Ising model on the trillium lattice, with J₁, J₂ and h

The infinite trillium lattice has sites (2,1,−1), (0,0,0), (−1,2,1), (1,−1,2), repeated with periods (4,0,0), (0,4,0) and (0,0,4), with metric R² = x² + y² + z². Each site has a spin σ = ±1, and H = Σ J σᵢσⱼ − Σ h σᵢ, counting each pair once, with couplings labelled by symmetry class.

class | R² | example | pairs per site
1 | 6 | (2,1,−1) to (0,0,0) | 3
2 | 14 | (0,0,0) to (3,2,1) | 6

Bound the ground-state energy per site, E₀, for (J₁, J₂, h) = (−3, 1, 1), (2, 1, 2), (3, −1, 9), (3, −1, 2), (3, −3, 1) and (2, 2, 19).

With spatial averages M = ⟨σ⟩ and C = ⟨σᵢσⱼ⟩, the energy per site is E = 3J₁C₁ + 6J₂C₂ − hM. An inequality that holds in every state of a small cluster can be averaged over all the cluster's symmetry images. That makes it a linear constraint on these moments in any configuration, periodic or not. Below, a, b, c, … are the values on a cluster's sites, in order, and brackets give the classes of their pairs. Each step adds a constraint that the last optimum violates, and minimizes E again. The steps were picked from a wider search, with the final certificate known.

For (−3, 1, 1), E = −M − 9C₁ + 6C₂. Term by term, E ≥ −16 at the moments (M, C₁, C₂) = (1, 1, −1).
On the pair a (0,0,0), b (3,2,1) [in class 2], L₁ = ⟨(1−a)(1−b)⟩ = 1 − 2M + C₂ ≥ 0. It was −2 at the last optimum; now linear programming gives E ≥ −15 at (0, 1, −1).
On the triangle a (2,1,−1), b (0,0,0), c (−1,2,1) [ab, bc in class 1; ac in 2], ⟨(a−b+c)²⟩ = 3 − 4C₁ + 2C₂ ≥ 1, as the sum is odd, so L₂ = 1 − 2C₁ + C₂ ≥ 0. It was −2; now E ≥ −6 at (0, 0, −1).
On (1,3,−2), (0,0,0), (3,2,1) [all pairs in class 2], (a+b+c)² ≥ 1 gives L₃ = 1 + 3C₂ ≥ 0. It was −2; now E ≥ −16/3 at (1/3, 1/3, −1/3).
On the tetrahedron a (2,1,−1), b (0,0,0), c (−1,2,1), d (1,−1,2) [ab, bc, bd in 1; ac, ad, cd in 2], ⟨(a−b+c+d−1)²⟩ = 5 − 4M − 6C₁ + 6C₂ ≥ 1, so L₄ = 2 − 2M − 3C₁ + 3C₂ ≥ 0. It was −2/3; now E ≥ −5 at (0, 1/3, −1/3).
The certificate is E + 5 = (15/4)L₂ + (1/4)L₃ + (1/2)L₄, in which no term is negative. From above, a search of periodic cells suggests σ = −1 only where y + z ≡ 0, 1, 7 mod 8 (8-site cell). Per cell 8 of 24 and 32 of 48 pairs are antiparallel, which matches the optimum, so E₀ = −5.
Relative to the ordering energy (a uniformly random configuration’s energy minus this one’s), 5, the gap went 220%, 200%, 20%, 6.7%, 0, and dropping one constraint reopens it to 100% (L₂), 10% (L₃) or 6.7% (L₄). For general couplings the multipliers are (−6J₁ − 3h)/4 on L₂, (2J₁ + 8J₂ − h)/4 on L₃ and h/2 on L₄. Varying J₂ alone, the proof holds for J₂ ≥ 7/8. Below 7/8 the structure is beaten by σ = +1 everywhere, with moments (1, 1, 1).

For (2, 1, 2), E = −2M + 6C₁ + 6C₂. With L₁ to L₄, E ≥ −26/3 at (1/3, −1, −1/3).
On (2,1,−1), (0,0,0) [in class 1], L₅ = ⟨(1−a)(1−b)⟩ = 1 − 2M + C₁ ≥ 0. It was −2/3; now E ≥ −8 at (0, −1, −1/3).
On (−2,1,−1), (0,0,0), (−1,2,1) [all pairs in class 1], (a+b+c)² ≥ 1 gives L₆ = 1 + 3C₁ ≥ 0. It was −2; now E ≥ −14/3 at (1/3, −1/3, −1/3).
On the tetrahedron a (0,0,0), b (3,2,1), c (1,3,2), d (2,1,3) [bc, bd, cd in 1; ab, ac, ad in 2], ⟨(a+b+c+d−1)²⟩ = 5 − 8M + 6C₁ + 6C₂ ≥ 1, so L₇ = 2 − 4M + 3C₁ + 3C₂ ≥ 0. It was −4/3; now E ≥ −4 at (0, −1/3, −1/3).
The certificate is E + 4 = (3/2)L₃ + (3/2)L₆ + (1/2)L₇. Take σ = −1 only where z ≡ 0 mod 2 (4-site cell). Per cell 8 of 12 and 16 of 24 pairs are antiparallel, which matches the optimum, so E₀ = −4.
Relative to the ordering energy, 4, the gap went 117%, 100%, 17%, 0, and dropping one constraint reopens it to 75% (L₃), 75% (L₆) or 17% (L₇). As M = (1/4)L₃ + (1/4)L₆ − (1/4)L₇, any configuration within ε of E₀ has −(1/2)ε ≤ M ≤ (1/6)ε.

For (3, −1, 9), E = −9M + 9C₁ − 6C₂. With L₁ to L₇, E ≥ −12 at (1/3, −1/3, 1).
On (0,0,0), (3,2,1), (1,3,2) [bc in 1; ab, ac in 2], (b+c−a)² ≥ 1 gives L₈ = 1 + C₁ − 2C₂ ≥ 0. It was −4/3; now E ≥ −8 at (1/3, −1/3, 1/3).
On the sites of L₇, ⟨(b+c+d−a−1)²⟩ = 5 − 4M + 6C₁ − 6C₂ ≥ 1, so L₉ = 2 − 2M + 3C₁ − 3C₂ ≥ 0. It was −2/3; now E ≥ −20/3 at (1/3, −1/3, 1/9).
The certificate is E + 20/3 = 2L₅ + (1/6)L₇ + (13/6)L₉. Take σ = −1 only where z ≡ 0 mod 3 (12-site cell). Per cell 24 of 36 and 32 of 72 pairs are antiparallel, which matches the optimum, so E₀ = −20/3.
Relative to the ordering energy, 20/3, the gap went 80%, 20%, 0, and dropping one constraint reopens it to 8.0% (L₅) or 20% (L₉). Dropping just L₇ costs nothing. The simpler choice of σ = +1 everywhere has moments (1, 1, 1), so the certificate's nonzero term is L₇ = 4, and it lies (1/6)·4 = 2/3 above the lower bound.

For (3, −1, 2), E = −2M + 9C₁ − 6C₂. With L₁ to L₉, E ≥ −5 at (0, −1/3, 1/3).
The certificate is E + 5 = (3/2)L₆ + (3/2)L₈ + L₉. Take σ = −1 only where 2x + y + z ≡ 0, 5, 7 mod 8 (8-site cell). Per cell 16 of 24 and 16 of 48 pairs are antiparallel, which matches the optimum, so E₀ = −5.
Relative to the ordering energy, 5, dropping one constraint reopens the gap to 60% (L₆), 40% (L₈) or 13% (L₉). For general couplings the multipliers are (4J₁ + 4J₂ − h)/4 on L₆, (−12J₂ − 3h)/4 on L₈ and h/2 on L₉. Varying h alone, the proof holds for 0 ≤ h ≤ 4. Above 4 the structure is beaten by σ = −1 only where z ≡ 0 mod 3 (12-site cell), with moments (1/3, −1/3, 1/9).

For (3, −3, 1), E = −M + 9C₁ − 18C₂. With L₁ to L₉, E ≥ −10 at (1, 1, 1).
The certificate is E + 10 = (15/2)L₈ + (1/2)L₉ + (3/2)(1 − C₂). Take σ = +1 everywhere. Per cell 0 of 12 and 0 of 24 pairs are antiparallel, which matches the optimum, so E₀ = −10.
Relative to the ordering energy, 10, dropping one constraint reopens the gap to 100% (L₈). Dropping just L₉ costs nothing. As M = 1 + (3/2)L₈ − (1/2)L₉ − (3/2)(1 − C₂), and M ≤ 1 always, any configuration within ε of E₀ has 1 − ε ≤ M ≤ 1.

For (2, 2, 19), E = −19M + 6C₁ + 12C₂. With L₁ to L₉, E ≥ −29/3 at (1/3, 1/9, −1/3).
On (4,0,0), (−1,−2,1), (1,3,2) [ac in a further class 4, with R² = 22; ab, bc in a further class 5, with R² = 30], (a−b+c)² ≥ 1 gives 1 + C₄ − 2C₅ ≥ 0. On the tetrahedron a (2,1,−1), b (0,0,0), c (3,−2,1), d (1,3,2) [ab in 1; ac, ad, bc, bd in 2; cd in 5], ⟨(a+b+c+d−1)²⟩ = 5 − 8M + 2C₁ + 8C₂ + 2C₅ ≥ 1, so 2 − 4M + C₁ + 4C₂ + C₅ ≥ 0. On a (1,−1,−2), b (1,3,−2), c (0,0,0), d (4,0,0), e (3,2,1) [ac, de in 1; ad, bc, be, ce in 2; ab, cd in a further class 3, with R² = 16; ae, bd in 4], ⟨(b+c+e−a−d)²⟩ = 5 − 4C₁ + 8C₂ − 4C₃ − 4C₄ ≥ 1, so 1 − C₁ + 2C₂ − C₃ − C₄ ≥ 0. On a (2,−3,−1), b (0,0,0), c (4,0,0), d (3,2,1), e (1,−1,2) [be, cd in 1; ab, ac, ae, bd, ce, de in 2; bc in 3; ad in 5], ⟨(a+b+c+d+e−2)²⟩ = 9 − 20M + 4C₁ + 12C₂ + 2C₃ + 2C₅ ≥ 1, so 4 − 10M + 2C₁ + 6C₂ + C₃ + C₅ ≥ 0. Adding these four cancels C₃, C₄ and C₅ and leaves 8 − 14M + 2C₁ + 12C₂ ≥ 0, or L₁₀ = 4 − 7M + C₁ + 6C₂ ≥ 0. It was −2/9; now E ≥ −125/13 at (5/13, 1/13, −3/13).
The certificate is E + 125/13 = (63/13)L₁ + (25/13)L₇ + (3/13)L₁₀. Take σ = −1 only where x ≡ 2 mod 4 (4-site cell). Per cell 6 of 12 and 12 of 24 pairs are antiparallel, and the moments are (1/2, 0, 0), so −125/13 ≤ E₀ ≤ −19/2. The gap, (3/13)·(1/2) = 3/26, comes from L₁₀ = 1/2. The search did not close it.
Relative to the ordering energy, 19/2, the gap went 1.8%, 1.2%, and dropping one constraint widens it to 8.8% (L₁), 16% (L₇) or 1.8% (L₁₀).

The searches whose results were kept took 1 s.